Weighted clusters for the spin-1 bilinear-biquadratic model on the pendant-spin octahedral lattice, J = (1, 1), b = 0.5

Spins 1 sit on the infinite octahedral lattice with one extra site hanging from every site. Its 3D cell has six sites (A1 to A3, B1 to B3), and A2(−1,0,0) is A2 shifted by (−1,0,0) cells. Each cell's 15 bonds form two symmetry classes:
class 1, J₁ = 1: A1–A2, A1–A2(−1,0,0), A1–A2(0,0,1), A1–A2(−1,0,1), A1–A3, A1–A3(−1,0,0), A1–A3(0,1,0), A1–A3(−1,1,0), A2–A3, A2–A3(0,1,0), A2–A3(0,0,−1), A2–A3(0,1,−1) (making a connected net)
class 2, J₂ = 1: A1–B1, A2–B2, A3–B3 (to the pendant sites, making dimers)
H = Σ J [Sᵢ·Sⱼ + b (Sᵢ·Sⱼ)²] counts each bond once, with b = 0.5 and ħ = 1. Bound the ground-state energy per site, e.

Bounds are rounded outwards (lower ones down, upper ones up). Gaps and percentages come from the printed numbers.

Let c₁, c₂ be the means of ⟨S·S⟩ over each class and q₁, q₂ those of ⟨(S·S)²⟩ over each class. Then e = 2c₁ + 0.5 c₂ + q₁ + 0.25 q₂. One bond has S·S = −2, −1, 1 at total spin 0, 1, 2, with levels 0, −0.5, 1.5. Term by term, e ≥ −(5/2) × 0.5 = −1.2500.

Any state bounds e from above. These repeat a unit along the given cell vectors, perhaps with commuting or disjoint gates on top, so that interval arithmetic can evaluate them on the infinite lattice.
optimized unit | repeated by | e ≤
six unentangled spins | (1,0,0) (0,1,0) (0,0,1) | 0.5340
two 10-site and four 1-site clusters | (1,1,−2) (1,0,1) (0,1,1) | 0.4255
one 10-site and two 1-site clusters joined by two 3-site and one 2-site gate | (1,1,0) (1,0,1) (0,1,1) | 0.3855

For Anderson's cluster bound, spread one cell's total couplings, 12 for c₁, 3 for c₂, 6 for q₁ and 1.5 for q₂, over the matching terms in a cluster, to make an operator W. Averaged over its symmetry copies, ⟨W⟩ = 6e in the ground state, so e ≥ λ/6 for its lowest eigenvalue λ. The weights can be tuned, and other terms added with weights that cancel over equivalent places, since neither changes that average. These are six of 31 clusters tried with tuned weights, each the best trade-off of bound and simplicity in its size range, except V, picked as a weaker contrast:
I, a class-1 triangle with one of its 18 neighbours: A1, A2, A3, B2
II, a class-2 bond with three of its eight neighbours: A1, B1, A2(−1,0,0), A3(−1,0,0), A3(−1,1,0)
III, a class-2 bond with five of its eight neighbours: A1, B1, A2(−1,0,0), A3(−1,0,0), A3(−1,1,0), A2(−1,0,1), A2
IV, a class-2 bond with five of its eight neighbours and one further site: A1, B1, A2(−1,0,0), A3(−1,0,0), A3(−1,1,0), A2(−1,0,1), A1(−1,0,0), A2
V, a class-1 square with four of its 22 neighbours: A1, A2, A1(1,0,0), A2(0,0,1), B1, B2, B1(1,0,0), B2(0,0,1)
VI, A1 with its nine neighbours: A1, B1, A2, A3, A2(−1,0,0), A2(0,0,1), A3(−1,0,0), A3(0,1,0), A2(−1,0,1), A3(−1,1,0)

The table has certified lower bounds on e, with the number of free weights in brackets. The gap is from a row's best bound to the best trial state's energy, relative to 1.2812, that state's depth below the infinite-temperature energy 5/3.
cluster | sites | bonds by class | equal weights | tuned weights | added pair terms | added four-site terms | gap | seconds
I | 4 | 3+1 | −0.8203 | −0.7564 (2) | none free | none free | 89% | <0.1
II | 5 | 5+1 | −0.2563 | −0.2280 (4) | −0.1996 (6) | −0.1989 (7) | 46% | 0.2
III | 7 | 9+1 | −0.1177 | 0.0234 (10) | 0.0247 (18) | 0.0260 (38) | 28% | 0.8
IV | 8 | 13+1 | −0.1433 | 0.0317 (16) | 0.0395 (26) | 0.0474 (77) | 26% | 10
V | 8 | 4+4 | −0.5009 | none free | none free | none free | 69% | 0.1
VI | 10 | 16+1 | −0.0292 | 0.1814 (2) | none free | not run | 16% | 6
On VI, tuned weights close 51% of the gap from −0.0292 and added pair terms none. The 7 sites of III beat the 8 of V by 0.5269.

Number the sites of VI from 1 to 10. Each row's terms share its weight evenly.
for | terms | equal weight | mean in a ground state of that W | tuned weight
c₁ | 1–3, 1–4, 1–5, 1–6, 1–7, 1–8, 1–9, 1–10 | 6 | −0.540 | 11.233
c₁ | 3–4, 3–8, 4–6, 5–7, 5–10, 6–8, 7–9, 9–10 | 6 | −0.662 | 0.767
c₂ | 1–2 | 3 | −1.138 | 3
q₁ | 1–3, 1–4, 1–5, 1–6, 1–7, 1–8, 1–9, 1–10 | 3 | 1.430 | 6.815
q₁ | 3–4, 3–8, 4–6, 5–7, 5–10, 6–8, 7–9, 9–10 | 3 | 1.192 | −0.815
q₂ | 1–2 | 1.5 | 1.728 | 1.5
Equal weights let c₁ be −0.662 on 3–4 but −0.540 on the equivalent 1–3. Tuning gives these two terms the weights 0.096 and 1.4, and both means become −0.594 in a mixture of the tuned W's lowest states. For total Sᶻ = 2, 3, 4, 5, 6, W's lowest levels are 1.0884, 1.0884, 1.0884, 1.0885, 1.0885, and no other sector goes below the least of them. With these rounded weights, interval Cholesky factorization proves W ≥ 1.0884, so e ≥ 0.1814.

So 0.1814 ≤ e ≤ 0.3855, which is 0.1485 to 0.3526 below the unentangled state's 0.5340.
uncertified mean | optimum of cluster VI | best trial state | difference × coefficient in e
c₁ | −0.5937 | −0.5096 | 0.1682
c₂ | −1.0569 | −1.0949 | −0.0190
q₁ | 1.4418 | 1.4623 | 0.0205
q₂ | 1.8221 | 1.9592 | 0.0343
The last column adds up to 0.2040, which differs from cluster VI's gap of 0.2041 owing to rounding.

Retuning cluster IV, without added terms, at other values of b gives these bounds, beside its uncertified means:
b | e ≥ | c₁ | c₂ | q₁ | q₂
−0.1 | −2.5079 | −0.65 | −1.48 | 1.70 | 2.68
0.1 | −1.5885 | −0.67 | −1.38 | 1.61 | 2.44
0.3 | −0.7361 | −0.68 | −1.20 | 1.50 | 2.12
0.7 | 0.7199 | −0.59 | −0.81 | 1.29 | 1.39
0.9 | 1.3518 | −0.52 | −0.70 | 1.23 | 1.16
1.3 | 2.4568 | −0.35 | −0.53 | 1.06 | 1.01
Used as a trial state at another b, the original ground state has energy e + (2q₁ + 0.5 q₂)(b − 0.5), which can't be below that row's bound. Since e ≤ 0.3855, b = 1.3 gives 2q₁ + 0.5 q₂ ≥ (2.4568 − 0.3855)/0.8 ≥ 2.589 and b = −0.1 gives 2q₁ + 0.5 q₂ ≤ (−2.5079 − 0.3855)/(−0.6) ≤ 4.823.